Building the Kantorovich potential of four electrons on 10 sites of a triangular lattice

A finite lattice model has four electrons, at most one per site. Along two unit vectors at 60°, the sites are A (2,0), B (3,0), C (4,0), D (1,1), E (2,1), F (3,1), G (1,2), H (2,2), J (3,2), K (0,3):

   A B C
  D E F
   G H J
  K

The screened pair energy 200 exp(−r/5)/r is rounded to w = 164, 82, 67, 45, 37, 27 at squared distances r² = 1, 3, 4, 7, 9, 13. The mean occupations are ρ = A 0.3, B 0.55, C 0.95, D 0.25, E 0.35, F 0.55, G 0.25, H 0.3, J 0.35, K 0.15. A plan is a mixture of configurations (lists of occupied sites) with these means, and V is the least mean repulsion of any plan. No quantum state with these occupations has less.

The pair energies are
    B   C   D   E   F   G   H   J   K
A 164  67 164 164  82  82  67  45  45
B     164  82 164 164  67  82  67  37
C          45  82 164  45  67  82  27
D             164  67 164  82  45  82
E                 164 164 164  82  67
F                      82 164 164  45
G                         164  67 164
H                             164  82
J                                  45

Given any potential u on the sites, call a configuration's repulsion minus its sum of u its net energy. If c is the lowest of the 210 net energies, averaging gives V ≥ c + Σ u_i ρ_i. Start from the Hartree potential Σ_{j≠i} w_ij ρ_j, rounded: u = A 360, B 443, C 305, D 325, E 477, F 479, G 345, H 408, J 331, K 210. The lowest is BDFH, with c = 641 − 443 − 325 − 479 − 408 = −1014, so V ≥ −1014 + 1509.05 = 495.05.

If every lowest configuration has at most k electrons in a set S, but ρ(S) > k, raising u on S by δ gains δ(ρ(S) − k), until a fuller configuration ties. Each step scans many sets for an S with a large gain. It lists the configurations that are lowest, then one that ties with them soonest and its present net energy. A site written twice counts double, and is raised by 2δ.
1. S = C has ρ = 0.95 but gets none from BDFH. ACFG has 1 there, at 522 − 360 − 305 − 479 − 345 = −967, so δ = 47. Now u = (360, 443, 352, 325, 477, 479, 345, 408, 331, 210), c = −1014, V ≥ 539.7.
2. S = BCEF has ρ = 2.4 but gets 2 from ACFG, BDFH. CEFK has 3 there, at 549 − 352 − 477 − 479 − 210 = −969, so δ = 45. Now u = (360, 488, 397, 325, 522, 524, 345, 408, 331, 210), c = −1104, V ≥ 557.7.
3. S = CHJ has ρ = 1.6 but gets 1 from ACFG, BDFH, CEFK. BCEJ has 2 there, at 641 − 488 − 397 − 522 − 331 = −1097, so δ = 7. Now u = (360, 488, 404, 325, 522, 524, 345, 415, 338, 210), c = −1111, V ≥ 561.9.
4. S = CFHJ has ρ = 2.15 but gets 2 from ACFG, BCEJ, BDFH, CEFK. ACFH has 3 there, at 611 − 360 − 404 − 524 − 415 = −1092, so δ = 19. Now u = (360, 488, 423, 325, 522, 543, 345, 434, 357, 210), c = −1149, V ≥ 564.75.
5. S = BCFGHJK has ρ = 3.1 but gets 3 from ACFG, ACFH, BCEJ, BDFH, CEFK. BFGJ has 4 there, at 611 − 488 − 543 − 345 − 357 = −1122, so δ = 27. Now u = (360, 515, 450, 325, 522, 570, 372, 461, 384, 237), c = −1230, V ≥ 567.45.
6. S = ABCDFJK has ρ = 3.1 but gets 3 from ACFG, ACFH, BCEJ, BDFH, BFGJ, CEFK. BDFJ has 4 there, at 589 − 515 − 325 − 570 − 384 = −1205, so δ = 25. Now u = (385, 540, 475, 350, 522, 595, 372, 461, 409, 262), c = −1305, V ≥ 569.95.
7. S = BCF has ρ = 2.05 but gets 2 from ACFG, ACFH, BCEJ, BDFH, BDFJ, BFGJ, CEFK. BCFG has 3 there, at 686 − 540 − 475 − 595 − 372 = −1296, so δ = 9. Now u = (385, 549, 484, 350, 522, 604, 372, 461, 409, 262), c = −1323, V ≥ 570.4.
8. S = CDGHJK has ρ = 2.25 but gets 2 from ACFG, ACFH, BCEJ, BCFG, BDFH, BDFJ, BFGJ, CEFK. BCDH has 3 there, at 522 − 549 − 484 − 350 − 461 = −1322, so δ = 1. Now u = (385, 549, 485, 351, 522, 604, 373, 462, 410, 263), c = −1325, V ≥ 570.65.
9. S = ABCCDFJK has ρ = 4.05 but gets at most 4 from ACFG, ACFH, BCDH, BCEJ, BCFG, BCGJ, BDFH, BDFJ, BFGJ, CEFK. BCDJ has 5 there, at 485 − 549 − 485 − 351 − 410 = −1310, so δ = 15. Now u = (400, 564, 515, 366, 522, 619, 373, 462, 425, 278), c = −1385, V ≥ 571.4.

The lowest configurations can now be mixed into ρ, and such a plan attains the bound:
probability | configuration | repulsion | sum of u
0.2 | BCEJ | 164 + 164 + 67 + 82 + 82 + 82 = 641 | 2026
0.15 | ACFG | 67 + 82 + 82 + 164 + 45 + 82 = 522 | 1907
0.15 | ACFH | 67 + 82 + 67 + 164 + 67 + 164 = 611 | 1996
0.15 | BCDH | 164 + 82 + 82 + 45 + 67 + 82 = 522 | 1907
0.15 | CEFK | 82 + 164 + 27 + 164 + 67 + 45 = 549 | 1934
0.05 | BCDJ | 164 + 82 + 67 + 45 + 82 + 45 = 485 | 1870
0.05 | BCFG | 164 + 164 + 67 + 164 + 45 + 82 = 686 | 2071
0.05 | BCGJ | 164 + 67 + 67 + 45 + 82 + 67 = 492 | 1877
0.05 | BDFJ | 82 + 164 + 67 + 67 + 45 + 164 = 589 | 1974
Hence V = 0.2·641 + 0.15·522 + 0.15·611 + 0.15·522 + 0.15·549 + 0.05·485 + 0.05·686 + 0.05·492 + 0.05·589 = 571.4, which is 182.99 below the mean field, Σ_{i<j} w_ij ρ_i ρ_j = 754.39. Relative to that 182.99, the gap was 42% initially, 7.5% after step 2, 2.2% after step 5, 0.55% after step 7 and 0.41% after step 8.